Weighted cluster bounds for the attractive Hubbard model on the honeycomb lattice at n = 1

Spin-½ electrons move on an infinite two-dimensional lattice with sites A and B in each cell. Each cell's bonds, with the far end's cell offset in brackets, are A–B, B–A(1,0), B–A(0,1). Each site has three bonds.

  H = −Σ_bonds t T_ij + Σ_sites (U/2) q_i²,

with T_ij = Σ_σ (c†_iσ c_jσ + h.c.) and q_i = n_i − 1. Here t = 1 and U = −4. There is n = 1 electron per site, and e is the ground-state energy per site. How well do clusters of 2 to 8 sites, and stars, bound e from below?

Bounds are rounded outwards (lower ones down, upper ones up), and levels are rounded down unless marked “about”; a tiny safety margin can shift even round values. Unless stated otherwise, gaps and percentages come from the printed numbers.

Single bonds. Sharing each site's terms equally among its bonds writes H as a sum of two-site operators h.
  3 per cell: h = −T_12 − (2/3)(q_1² + q_2²). Its covalent and even ionic singlets form [[0, −2], [−2, −4/3]]. With N = 0 to 4 electrons the lowest levels are −4/3, −5/3, −2/3 − (2/3)√10 ≥ −2.7749, −5/3 and −4/3.
The minima add, so e ≥ 3 × (−2.7749)/2 ≥ −4.1624.

Stars. Give each site its own terms and half of each of its bonds. Its neighbours then enter through a single orbital 2, with hopping ½√(Σt²).
  Σt² = 3 × 1², so h = −√0.75 T_12 − 2 q_1², with lowest levels −2, −1 − 0.5√7 ≥ −2.3229, −3, −1 − 0.5√7 ≥ −2.3229 and −2 for N = 0 to 4.
So e ≥ 2 × (−3.0000)/2 = −3.0000.

Upper bounds come from trial states. Uncorrelated sites, filled at random so as to minimize just the on-site terms, have energy −2. A Hartree–Fock state (densities that differ by up to 1.34 on equivalent sites) gives e ≤ −2.6738. Separate strips holding 11/12 of the bonds, in matrix-product states of bond dimension 120, give e ≤ −2.6909. A gap is the distance from a lower bound to −2.6909, relative to the energy −2 + 2.6909 = 0.6909 gained over the uncorrelated sites.

Anderson's clusters. Averaging a ground state over the lattice's symmetries keeps its energy and gives equivalent terms equal means. All sites are equivalent. So if a cluster operator h has the same total coefficient, for each type of term, as one cell of H, then 2e = ⟨h⟩, which is at least the lowest level λ of h over all sectors of particle number and Sᶻ. Particle–hole symmetry makes a chemical potential unnecessary. A cluster's means refer to the lowest state of h, or to a mixture if there are several. The table gives the lower bound on e when each total is shared equally, and when the shares are optimized. Sites are named by position, so B10 is site B of cell (1,0).
row | sites | shape | bonds | largest sector | equal weights | optimized | gap | seconds
(a) | A00 B00 A01 | path | 2 | 9 | −3.4315 | −3.3426 | 94% | <0.1
(b) | A00 B00 A01 A10 | star | 3 | 36 | −3.1701 | −3.0001 | 45% | <0.1
(c) | A01 B01 A10 B10 A11 | path | 4 | 100 | −3.2963 | −3.1950 | 73% | 0.1
(d) | A00 B00 A01 B01 A10 | tree | 4 | 100 | −3.2473 | −2.9940 | 44% | 0.2
(e) | B00 A01 B01 A10 B10 A11 | 6-ring | 6 | 400 | −3.1837 | −3.1837 | 71% | 0.1
(f) | A01 B01 A02 B10 A11 B11 | tree | 5 | 400 | −3.1480 | −2.9617 | 39% | 0.3
(g) | A00 B00 A01 B01 A10 B10 A11 | 6-ring, one dangling site | 7 | 1225 | −3.1082 | −2.9853 | 43% | 1
(h) | A01 B01 A02 B02 B10 A11 B11 | tree | 6 | 1225 | −3.1890 | −2.9539 | 38% | 1
(i) | A01 B01 A02 B02 B10 A11 B11 A12 | 6-ring, two dangling sites | 8 | 4900 | −3.0949 | −2.9488 | 37% | 8
(j) | A01 B01 A02 A10 B10 A11 B11 A20 | tree | 7 | 4900 | −3.1209 | −2.9260 | 34% | 4
With equal weights (c), (d), (e), (h) and (j) each lose to some smaller cluster. Optimized, (b) with 4 sites beats every equal-weight row. At equal size, optimized (f) beats (e), (h) beats (g) and (j) beats (i) despite having fewer bonds.

Number the sites as listed, from 1. Row (a) has bonds 12 23. Its optimized weights round to
  h = −3(T_12 + T_23)/2 − 0.31(q_1² + q_3²)/2 − 3.69 q_2².
With 0, 1, 2, … electrons the lowest levels are about −4.00, −4.84, −6.685, −6.60, −6.685, −4.84, −4.00. The proved minimum gives e ≥ −6.6852/2 = −3.3426.

Row (d) has bonds 12 23 25 34. Its optimized weights round to
  h = −1.91(T_12 + T_25)/2 − 1.04 T_23 − 0.05 T_34 − 0.09(q_1² + q_5²)/2 − 3.53 q_2² − 0.4 q_3² + 0.02 q_4².
The levels are about −4.00, −4.57, −5.958, −5.986, −5.988, −5.986, −5.988, −5.986, −5.958, −4.57, −4.00. The proved minimum gives e ≥ −5.9882/2 = −2.9941. A separate certificate, not shown, has less rounded coefficients, and its own minimum over all particle numbers gives −2.9940.

Row (f) has bonds 12 23 25 45 56. Its optimized weights round to
  h = −1.96(T_12 + T_23 + T_45 + T_56)/4 − 1.04 T_25 − 0.23(q_1² + q_3² + q_4² + q_6²)/4 − 3.77(q_2² + q_5²)/2.
The levels are about −4.00, −4.35, −5.44, −5.63, −5.920, −5.891, −5.923, −5.891, −5.920, −5.63, −5.44, −4.35, −4.00. The proved minimum gives e ≥ −5.9234/2 = −2.9617.

Row (j) has bonds 12 23 26 45 56 58 67. In its certificate, h is the sum over rows of the coefficient times the average of the operators.
operators | equal share | mean at equal shares (uncertified) | optimized coefficient, rounded
T_ij, total −3:
  T_12, T_23, T_45, T_58 | 4/7 | 1.18 | −1.16
  T_26, T_56 | 2/7 | 0.69 | −1.5
  T_67 | 1/7 | 1.50 | −0.34
q_i², total −4:
  q_1², q_3², q_4², q_8² | 1/2 | 0.81 | −0.12
  q_2², q_5² | 1/4 | 0.66 | −2.22
  q_6² | 1/8 | 0.67 | −1.5
  q_7² | 1/8 | 0.75 | −0.16
The levels are about −4.00, −4.25, −5.22, −5.38, −5.72, −5.74, −5.852, −5.836, −5.852, −5.836, −5.852, −5.74, −5.72, −5.38, −5.22, −4.25, −4.00. The proved minimum gives e ≥ −5.8519/2 ≥ −2.9260. Equal weights let ⟨T_67⟩ exceed ⟨T_26⟩ by 0.81, and the optimum brings both to about 1.00.

Reweighting (j) gains 0.1949, or 45% of its gap at equal weights. By the unrounded bounds of separate runs, reweighting only q_i² gives 43% of that gain and only T_ij gives 23%.

The gap 0.2351 of (j) splits among the terms of H by the difference of their uncertified means:
term | coefficient per site | mean in the bound | in the best trial state | part of the gap
T_ij | −1.5 | 1.0013 | 0.7769 | 0.337
q_i² | −2 | 0.7120 | 0.7628 | −0.102

Result: −2.9260 ≤ e ≤ −2.6909, a gap of 34%. The lower bound comes from row (j), as worked above. The best mean-field energy found, −2.6738, is too high by 0.0171 to 0.2522.